Free energy of the Ising antiferromagnet in a field on the square-centred square–octagon lattice

The infinite square-centred square–octagon lattice has sites A to E in each cell (x,y). The bonds are A–B, A–C, A–D, A–E(0,−1), B–C, B–D(−1,0), B–E, C–D, C–E, D–E and their translates, where a bare letter means cell 0. Each site has a spin + or −, and δᵢⱼ is 1 for equal spins and 0 otherwise, while uᵢ is 1 for + and 0 for −. The Boltzmann weight has a factor (3/5)^δᵢⱼ for each bond and (5/2)^uᵢ for each site. Up to a shift of the energy's zero, that is H = −ΣJσᵢσⱼ − hΣσᵢ with βJ = −0.255 and βh = 0.458. Z sums these weights on a box of N sites with free boundaries. Bound p = lim (ln Z)/N, which is −βf per site.

Bounds are rounded outwards (lower ones down, upper ones up). Gaps and percentages come from the printed numbers.

Give the states +, − independent probabilities (8/13, 5/13) on every site. By Gibbs–Bogoliubov, p is at least any state's entropy plus its mean log weight, here 0.6663 + (178/169) ln(3/5) + (8/13) ln(5/2), so p ≥ 0.6921.

Order the sites by y, then x, then letter, and write the weight as a product of one factor W per site, which depends on that site and on a few earlier ones, its shield. Summing over the last site turns its W into a number R(shield), and so on backwards, so each site multiplies Z by between min R and max R. Moving a positive factor from some sites in one W to their translates in another leaves p unchanged, and can make R more even. Each site is numbered 0, and its shield 1, 2, … is the first k of its list, but always includes those before the semicolon, with which it interacts.
A: E(0,−1); D(−1,0), E(1,−1), E(−1,0), E(2,−1), E(3,−1), E(−2,0), E(4,−1)
B: A, D(−1,0); E(1,−1), E(−1,0), E(2,−1), E(−2,0), E(3,−1), E(−3,0)
C: B, A; E(1,−1), E(−1,0), E(2,−1), E(−2,0), E(3,−1), E(−3,0)
D: C, A; B, E(1,−1), E(2,−1), E(−1,0), E(3,−1), E(−2,0)
E: D, C, B; E(−1,0), E(−2,0), E(1,−1), E(2,−1), E(−3,0)

With nothing moved, only the sites that interact with site 0 matter.
A: W = (3/5)^δ₀₁ · (5/2)^u₀, so R(+) = 3/2 + 1 = 5/2, R(−) = 5/2 + 3/5 = 31/10.
B: W = (3/5)^(δ₀₁ + δ₀₂) · (5/2)^u₀, so R(++) = 9/10 + 1 = 19/10, R(+−) = R(−+) = 3/2 + 3/5 = 21/10, R(−−) = 5/2 + 9/25 = 143/50.
C: W = (3/5)^(δ₀₁ + δ₀₂) · (5/2)^u₀, so R(++) = 9/10 + 1 = 19/10, R(+−) = R(−+) = 3/2 + 3/5 = 21/10, R(−−) = 5/2 + 9/25 = 143/50.
D: W = (3/5)^(δ₀₁ + δ₀₂) · (5/2)^u₀, so R(++) = 9/10 + 1 = 19/10, R(+−) = R(−+) = 3/2 + 3/5 = 21/10, R(−−) = 5/2 + 9/25 = 143/50.
E: W = (3/5)^(δ₀₁ + δ₀₂ + δ₀₃) · (5/2)^u₀, so R(+++) = 27/50 + 1 = 77/50, R(++−) = R(+−+) = R(−++) = 9/10 + 3/5 = 3/2, R(+−−) = R(−+−) = R(−−+) = 3/2 + 9/25 = 93/50, R(−−−) = 5/2 + 27/125 = 679/250.
Hence 5/2 × 19/10 × 19/10 × 19/10 × 3/2 ≤ e^(5p) ≤ 31/10 × 143/50 × 143/50 × 143/50 × 679/250, and 0.649 ≤ p ≤ 1.057.

At k = 1, move factors from 1,2 of D to 0,2 of C; 1 of A to 0 of E; 1 of B to 0 of A; 2 of B to 0 of D; 2 of D to 0 of A; 1 of D to 0 of C; 3 of E to 0 of B; 2 of E to 0 of C and 1 of E to 0 of D.
A: W = (3/5)^δ₀₁ · (5/2)^u₀ · (7/6)^u₁ · (5/6)^u₀ · (7/8)^u₀, so R(+) = 245/192 + 7/6 = 469/192, R(−) = 175/96 + 3/5 = 1163/480.
B: W = (3/5)^(δ₀₁ + δ₀₂) · (5/2)^u₀ · (6/5)^(u₁ + u₂) · (6/7)^u₀, so R(++) = 972/875 + 36/25 = 2232/875, R(+−) = R(−+) = 54/35 + 18/25 = 396/175, R(−−) = 15/7 + 9/25 = 438/175.
C: W = (3/5)^(δ₀₁ + δ₀₂) · (5/2)^u₀ · (9/8)^δ₀₂ · (7/8)^u₀ · (6/7)^u₀, so R(++) = 243/320 + 1 = 563/320, R(+−) = 9/8 + 27/40 = 9/5, R(−+) = 81/64 + 3/5 = 597/320, R(−−) = 15/8 + 81/200 = 57/25.
D: W = (3/5)^(δ₀₁ + δ₀₂) · (5/2)^u₀ · (8/9)^δ₁₂ · (5/6)^u₀ · (8/7)^(u₁ + u₂) · (6/7)^u₀, so R(++) = 0.746 + 1.161 = 1.907, R(+−) = R(−+) = 1.224 + 0.686 = 1.910, R(−−) = 1.587 + 0.320 = 1.907.
E: W = (3/5)^(δ₀₁ + δ₀₂ + δ₀₃) · (5/2)^u₀ · (6/7)^(u₀ − u₁ − u₂ − u₃), so R(+++) = 147/200 + 343/216 = 1568/675, R(++−) = R(+−+) = R(−++) = 21/20 + 49/60 = 28/15, R(+−−) = R(−+−) = R(−−+) = 3/2 + 21/50 = 48/25, R(−−−) = 15/7 + 27/125 = 2064/875.
Hence, rounding outwards, 1163/480 × 396/175 × 563/320 × 1.907 × 28/15 ≤ e^(5p) ≤ 469/192 × 2232/875 × 57/25 × 1.911 × 2064/875, and 0.707 ≤ p ≤ 0.832.

Next, arbitrary moved factors are optimized for each side separately, the lower one by a local search. The upper bound is then the Markov entropy decomposition, which replaces the entropy per site by that of a site given its shield. Gaps are relative to Δ = p − 0.6405, the gain over uniformly random states, which is 0.102 at the midpoint of the best bounds.
k | shield states | p ≥ | p ≤ | gap/Δ | time
1 | 22 | 0.728 | 0.761 | 32% | 0.1 s
2 | 24 | 0.731 | 0.754 | 23% | 0.1 s
3 | 40 | 0.7398 | 0.7437 | 3.8% | 0.2 s
4 | 80 | 0.74204 | 0.74220 | 0.16% | 0.2 s
5 | 160 | 0.742091 | 0.742137 | 0.045% | 0.2 s
6 | 320 | 0.7421095 | 0.7421143 | 0.0047% | 0.4 s
7 | 640 | 0.7421113 | 0.7421126 | 0.0013% | 0.8 s
8 | 1,280 | 0.74211193 | 0.74211209 | 0.00016% | 3 s

The Bethe approximation, 0.7501, lies 7.8% of Δ above the best upper bound. At k = 6, the upper bound is 1.057 with nothing moved, 0.8123 with one-site factors, 0.742977 with pairs, 0.7421160 with triples and 0.7421143 with four-site factors, as with all factors.

The local distribution that attains the k = 8 upper bound has, uncertified, ⟨δᵢⱼ⟩ = 0.429 and ⟨uᵢ⟩ = 0.602, against 0.527 and 0.615 in the product state. With the weight (5/2)^(uᵢ) changed to w^(uᵢ), the bounds on p are these.
w | product state ≥ | k = 6 ≥ | k = 6 ≤
4/3 | 0.331 | 0.3857991 | 0.3858069
5/3 | 0.453 | 0.5072693 | 0.5072763
2 | 0.558 | 0.6106168 | 0.6106229
5/2 | 0.692 | 0.7421095 | 0.7421143
3 | 0.805 | 0.8536252 | 0.8536290
4 | 0.993 | 1.0370125 | 1.0370148
6 | 1.273 | 1.31081141 | 1.31081232